A lower bound worked in full for singlet HSB, (4e, 4o)

The model geometry, chosen for the singlet, is Cs, with these bond lengths in Å: B–S 1.81; S–H 1.36. Angle: H–S–B 85°. H is the Coulomb Hamiltonian of 4 electrons in the 4 natural orbitals of a ¹A′ CASSCF/cc-pVDZ solution, with 9 inner orbitals (8 a′, 1 a″) kept full.

Orbitals (Cs labels; main atomic weights):
1 (a″): S 3pπ
2 (a′): on B; B 2s 75%, B 2p 24%
3 (a′): B 2p
4 (a″): B 2pπ

With E_pq = Σ_σ a†_pσ a_qσ, and leaving out the constant energy of the nuclei and inner orbitals, H = Σ h_pq E_pq + ½ Σ (pq|rs)(E_pq E_rs − δ_qr E_ps). The integrals below, rounded to whole millihartrees (mEh), define this finite model, whose lower bounds say nothing about the continuum. Those not related to them by permutation symmetry are zero.
h₁₁ = −1328, h₂₂ = −1363, h₃₃ = −1183, h₄₄ = −1161, h₁₄ = 52, h₂₃ = −3
(11|11) = 436, (22|22) = 498, (33|33) = 505, (44|44) = 488, (11|22) = 238, (11|33) = 254, (11|44) = 274, (22|33) = 473, (22|44) = 464, (33|44) = 444
(12|12) = 6, (13|13) = 2, (14|14) = 33, (23|23) = 99, (24|24) = 95, (34|34) = 26
(11|14) = 46, (11|23) = 2, (12|24) = −20, (13|24) = −1, (13|34) = −6, (14|22) = −59, (14|33) = −54, (14|44) = −59, (22|23) = −1, (23|33) = −2, (23|44) = −1

Enclose its lowest singlet energy E by a trial state and a certificate short enough to check.

Energy bounds are rounded outwards (lower ones down, upper ones up), and floors on eigenvalues and the certificate's constant are rounded down. Gaps come from the printed energies.

The determinant Φ with occupations |2200⟩ has E₀ = 2h₁₁ + 2h₂₂ + (11|11) + (22|22) + 4(11|22) − 2(12|12) = −3508. These orthogonal functions have its spin:
E₃₂²Φ/2, with coupling to Φ (23|23) = 99, lies −2h₂₂ + 2h₃₃ − (22|22) + (33|33) − 4(11|22) + 4(11|33) + 2(12|12) − 2(13|13) = 439 above it
E₄₂²Φ/2, with coupling to Φ (24|24) = 95, lies −2h₂₂ + 2h₄₄ − (22|22) + (44|44) − 4(11|22) + 4(11|44) + 2(12|12) − 2(14|14) = 484 above it
E₄₁²Φ/2, with coupling to Φ (14|14) = 33
On Φ and these, H − E₀ has the lower triangle [0; 99, 439; 95, 26, 484; 33, 0, 6, 1112]. The coefficients 1, −0.2, −0.17, −0.03 give E ≤ −3508 − 39.5024/1.0698 ≤ −3544.92. Full CI, which is numerically exact, gives E ≤ −3544.995, so the correlation energy E₀ − E is 36.995 mEh.

On 4 electrons, H is a sum over pairs of K = (h + h′)/3 + v, where h and h′ act on the pair's two electrons and v is their repulsion. A singlet has on average 3 singlet and 3 triplet pairs. Each costs at least K's lowest eigenvalue for its spin (the D condition). The normalized pair 11 has 2×(−1328)/3 + 436 = −449.3, and 12 has (−1328 − 1363)/3 + 238 ± 6. Here are K's blocks, as rounded lower triangles, each with a floor on its eigenvalues that was proved by exact elimination.
Singlet 11, 14, 22, 23, 33, 44: [−449.3; 89.6, −522.7; 6.0, −28.3, −410.7; 0, −1.0, −2.8, −276.7; 2.0, −8.5, 99.0, −4.2, −283.7; 33.0, −58.9, 95.0, 0, 26.0, −286.0] ≥ −597.7
Singlet 12, 13, 24, 34: [−653.0; 1.0, −581.0; −61.7, 0, −282.3; −1.0, −42.7, −2.0, −311.3] ≥ −663.1
Triplet 12, 13, 24, 34: [−665.0; 1.0, −585.0; 21.7, 0, −472.3; −1.0, 30.7, −2.0, −363.3] ≥ −667.5
Triplet 14, 23: [−588.7; 1.0, −474.7] ≥ −588.8
So E ≥ −3×663.1 − 3×667.5 = −3991.8, a gap of 1208% of the correlation energy.

Holes give the Q condition. The full shell has the Fock elements F₁₁ = −1328 + 436 + 2×238 − 6 + 2×254 − 2 + 2×274 − 33 = 599, F₂₂ = −1363 + 498 + 2×238 − 6 + 2×473 − 99 + 2×464 − 95 = 1285, F₃₃ = −1183 + 505 + 2×254 − 2 + 2×473 − 99 + 2×444 − 26 = 1537, F₄₄ = −1161 + 488 + 2×274 − 33 + 2×464 − 95 + 2×444 − 26 = 1537, F₁₄ = −161 and F₂₃ = −4, and the energy tr(h + F) = −77. Its 4 holes have −F for h and the same repulsion, and form 3 singlet and 3 triplet pairs.
Singlet 11, 14, 22, 23, 33, 44: [36.7; 140.9, −405.0; 6.0, −28.3, −358.7; 0, −1.0, 0.5, −368.7; 2.0, −8.5, 99.0, −0.9, −519.7; 33.0, −7.5, 95.0, 0, 26.0, −536.7] ≥ −587.1
Singlet 12, 13, 24, 34: [−384.0; 3.3, −456.0; −25.3, 0, −381.7; −1.0, −6.3, 0.3, −554.7] ≥ −555.2
Triplet 12, 13, 24, 34: [−396.0; 3.3, −460.0; −14.7, 0, −571.7; −1.0, −5.7, 0.3, −606.7] ≥ −607.0
Triplet 14, 23: [−471.0; 1.0, −566.7] ≥ −566.8
So E ≥ −77 − 3×587.1 − 3×607.0 = −3659.3, a gap of 309%.

Subtracting squares first does better. Let γ_pq = ⟨E_pq⟩ and Γ_pq,rs = Σ_στ ⟨a†_pσ a†_qτ a_sτ a_rσ⟩ = Γ_qp,sr = Γ_rs,pq in a real state, so that ⟨H⟩ = Σ h_pq γ_pq + ½ Σ (pr|qs) Γ_pq,rs. ‖B‖² is ⟨B†B⟩ summed over any spin components, P†_pq = a†_p↑a†_q↓ + a†_q↑a†_p↓ (one term if p = q), T†_pq creates a normalized triplet pair, and σ_pq = a†_p σ a_q with Pauli's matrices.
s₁ = ‖P†₁₁ + 0.05P†₄₄ + 0.01P†₂₂‖² = 1.0026 − γ₁₁ − 0.0001γ₂₂ − 0.0025γ₄₄ + 0.5Γ₁₁,₁₁ + 0.00005Γ₂₂,₂₂ + 0.00125Γ₄₄,₄₄ + 0.01Γ₁₁,₂₂ + 0.05Γ₁₁,₄₄ + 0.0005Γ₂₂,₄₄
s₂ = ‖P†₁₁ + 0.82P†₁₄ + 0.04P†₄₄‖² = 2.3464 − 1.6724γ₁₁ − 0.674γ₄₄ − 1.7056γ₁₄ + 0.5Γ₁₁,₁₁ + 0.6724Γ₁₄,₁₄ + 0.6724Γ₁₄,₄₁ + 0.0008Γ₄₄,₄₄ + 1.64Γ₁₁,₁₄ + 0.04Γ₁₁,₄₄ + 0.0656Γ₁₄,₄₄
s₃ = ‖T†₁₄‖² = 3 − 1.5γ₁₁ − 1.5γ₄₄ + 0.5Γ₁₄,₁₄ − 0.5Γ₁₄,₄₁
s₄ = ‖E₂₃ + 0.2E₃₂ + 0.02E₁₁ − 0.03‖² = 0.0009 − 0.0008γ₁₁ + 0.04γ₂₂ + γ₃₃ − 0.072γ₂₃ + 0.0004Γ₁₁,₁₁ + 1.04Γ₂₃,₃₂ + 0.048Γ₁₂,₁₃ + 0.4Γ₂₂,₃₃
s₅ = ‖P†₂₂ − 0.26P†₁₄ + 0.19P†₃₃ + 0.16P†₄₄‖² = 1.1969 − 0.0676γ₁₁ − γ₂₂ − 0.0361γ₃₃ − 0.0932γ₄₄ + 0.0832γ₁₄ + 0.0676Γ₁₄,₁₄ + 0.0676Γ₁₄,₄₁ + 0.5Γ₂₂,₂₂ + 0.01805Γ₃₃,₃₃ + 0.0128Γ₄₄,₄₄ − 0.52Γ₁₄,₂₂ − 0.0988Γ₁₄,₃₃ − 0.0832Γ₁₄,₄₄ + 0.19Γ₂₂,₃₃ + 0.16Γ₂₂,₄₄ + 0.0304Γ₃₃,₄₄
s₆ = ‖σ₁₄ + 0.36σ₂₂‖² = 0.3888γ₂₂ + 3γ₄₄ − 2Γ₁₄,₁₄ − Γ₁₄,₄₁ − 0.3888Γ₂₂,₂₂ − 1.44Γ₁₂,₂₄ − 0.72Γ₁₂,₄₂
s₇ = ‖σ₄₄ + 0.12σ₁₄‖² = 3.0432γ₄₄ − 0.0288Γ₁₄,₁₄ − 0.0144Γ₁₄,₄₁ − 3Γ₄₄,₄₄ − 0.72Γ₁₄,₄₄
s₈ = ‖σ₃₄ + 0.91σ₄₃ + 0.26σ₁₃‖² = 2.6871γ₃₃ + 3γ₄₄ − 0.1352Γ₁₃,₁₃ − 0.0676Γ₁₃,₃₁ − 3.6562Γ₃₄,₃₄ − 1.8281Γ₃₄,₄₃ − 0.4732Γ₁₃,₃₄ − 0.9464Γ₁₃,₄₃ − 1.56Γ₁₄,₃₃ − 5.46Γ₃₃,₄₄
s₉ = ‖σ₁₃ − 0.15σ₃₄ − 0.12σ₄₃‖² = 3.0432γ₃₃ + 0.0675γ₄₄ − 2Γ₁₃,₁₃ − Γ₁₃,₃₁ − 0.0738Γ₃₄,₃₄ − 0.0369Γ₃₄,₄₃ + 0.24Γ₁₃,₃₄ + 0.48Γ₁₃,₄₃ + 0.9Γ₁₄,₃₃ − 0.108Γ₃₃,₄₄
s₁₀ = ‖P†₂₂ + 0.19P†₃₃ + 0.16P†₄₄ − 0.02P†₁₁‖² = 1.0621 − 0.0004γ₁₁ − γ₂₂ − 0.0361γ₃₃ − 0.0256γ₄₄ + 0.0002Γ₁₁,₁₁ + 0.5Γ₂₂,₂₂ + 0.01805Γ₃₃,₃₃ + 0.0128Γ₄₄,₄₄ − 0.02Γ₁₁,₂₂ − 0.0038Γ₁₁,₃₃ − 0.0032Γ₁₁,₄₄ + 0.19Γ₂₂,₃₃ + 0.16Γ₂₂,₄₄ + 0.0304Γ₃₃,₄₄

In ⟨H⟩ − 239.6s₁ − 114s₂ − 61.1s₃ − 137s₄ − 87s₅ − 26.6s₆ − 40.3s₇ − 8s₈ − 3s₉ − 4s₁₀, these coefficients change:
constant: −1.0026×239.6 − 2.3464×114 − 3×61.1 − 0.0009×137 − 1.1969×87 − 1.0621×4 ≥ −799.52
γ₁₁: −1328 + 239.6 + 1.6724×114 + 1.5×61.1 + 0.0008×137 + 0.0676×87 + 0.0004×4 ≈ −800.1
γ₂₂: −1363 + 0.0001×239.6 − 0.04×137 + 87 − 0.3888×26.6 + 4 ≈ −1287.8
γ₃₃: −1183 − 137 + 0.0361×87 − 2.6871×8 − 3.0432×3 + 0.0361×4 ≈ −1347.34
γ₄₄: −1161 + 0.0025×239.6 + 0.674×114 + 1.5×61.1 + 0.0932×87 − 3×26.6 − 3.0432×40.3 − 3×8 − 0.0675×3 + 0.0256×4 ≈ −1210.35
γ₁₄: 104 + 1.7056×114 − 0.0832×87 = 291.2
γ₂₃: −6 + 0.072×137 ≈ 3.86
Γ₁₁,₁₁: 218 − 0.5×239.6 − 0.5×114 − 0.0004×137 − 0.0002×4 ≈ 41.14
Γ₁₃,₁₃: 254 + 0.1352×8 + 2×3 ≈ 261.08
Γ₁₃,₃₁: 2 + 0.0676×8 + 3 ≈ 5.54
Γ₁₄,₁₄: 274 − 0.6724×114 − 0.5×61.1 − 0.0676×87 + 2×26.6 + 0.0288×40.3 ≈ 215.28
Γ₁₄,₄₁: 33 − 0.6724×114 + 0.5×61.1 − 0.0676×87 + 26.6 + 0.0144×40.3 ≈ 8.2
Γ₂₂,₂₂: 249 − 0.00005×239.6 − 0.5×87 + 0.3888×26.6 − 0.5×4 ≈ 213.83
Γ₂₃,₃₂: 99 − 1.04×137 = −43.48
Γ₃₃,₃₃: 252.5 − 0.01805×87 − 0.01805×4 ≈ 250.86
Γ₃₄,₃₄: 444 + 3.6562×8 + 0.0738×3 ≈ 473.47
Γ₃₄,₄₃: 26 + 1.8281×8 + 0.0369×3 ≈ 40.74
Γ₄₄,₄₄: 244 − 0.00125×239.6 − 0.0008×114 − 0.0128×87 + 3×40.3 − 0.0128×4 ≈ 363.34
Γ₁₁,₁₄: 92 − 1.64×114 = −94.96
Γ₁₁,₂₂: 6 − 0.01×239.6 + 0.02×4 ≈ 3.68
Γ₁₁,₃₃: 2 + 0.0038×4 ≈ 2.02
Γ₁₁,₄₄: 33 − 0.05×239.6 − 0.04×114 + 0.0032×4 ≈ 16.47
Γ₁₂,₁₃: 4 − 0.048×137 ≈ −2.58
Γ₁₂,₂₄: −40 + 1.44×26.6 ≈ −1.7
Γ₁₂,₄₂: −118 + 0.72×26.6 ≈ −98.85
Γ₁₃,₃₄: −12 + 0.4732×8 − 0.24×3 ≈ −8.93
Γ₁₃,₄₃: −108 + 0.9464×8 − 0.48×3 ≈ −101.87
Γ₁₄,₂₂: −40 + 0.52×87 = 5.24
Γ₁₄,₃₃: −12 + 0.0988×87 + 1.56×8 − 0.9×3 ≈ 6.38
Γ₁₄,₄₄: −118 − 0.0656×114 + 0.0832×87 + 0.72×40.3 ≈ −89.22
Γ₂₂,₃₃: 99 − 0.4×137 − 0.19×87 − 0.19×4 = 26.91
Γ₂₂,₄₄: 95 − 0.0005×239.6 − 0.16×87 − 0.16×4 ≈ 80.32
Γ₃₃,₄₄: 26 − 0.0304×87 + 5.46×8 + 0.108×3 − 0.0304×4 ≈ 67.24
Sharing each, unrounded, among its equal moments gives new integrals, and a new K.
Singlet 11, 14, 22, 23, 33, 44: [−451.11; 1.49, −446.68; 3.68, 3.71, −430.87; 0, −1.00, −0.50, −448.86; 2.02, 4.51, 26.91, −1.92, −396.51; 16.47, 5.55, 80.32, 0, 67.24, −80.21] ≥ −452.22
Singlet 12, 13, 24, 34: [−451.97; −0.64, −449.19; −1.74, 0, −273.72; −1.00, −6.87, −0.36, −338.36] ≥ −452.19
Triplet 12, 13, 24, 34: [−463.97; −0.64, −460.27; 0.04, 0, −463.72; −1.00, −2.07, −0.36, −419.83] ≥ −464.13
Triplet 14, 23: [−463.07; 1.00, −361.90] ≥ −463.09
So E ≥ −799.52 − 3×452.22 − 3×464.13 = −3548.57, a gap of 9.7%, and with the short trial state −3548.57 ≤ E ≤ −3544.92.

What each square buys, with the weights optimized afresh each time:
square | E ≥ with those up to it | E ≥ with all but it
s₁ | −3782 | −3624.1
s₂ | −3636.2 | −3635.0
s₃ | −3607.9 | −3555.1
s₄ | −3585.7 | −3558.8
s₅ | −3567.1 | −3565.8
s₆ | −3564.5 | −3565.7
s₇ | −3549.8 | −3557.1
s₈ | −3548.9 | −3549.0
s₉ | −3548.5 | −3548.9
s₁₀ | −3548.5 | −3548.5

A semidefinite program over all squares of aa, a†a† and a†a (DQG) certifies −3545.067 (a gap of 0.19%, in 0.02 s). Adding T1 and T2′, the sums of two squares of cubic operators whose three-electron terms cancel, gives −3544.996 (exact but for rounding).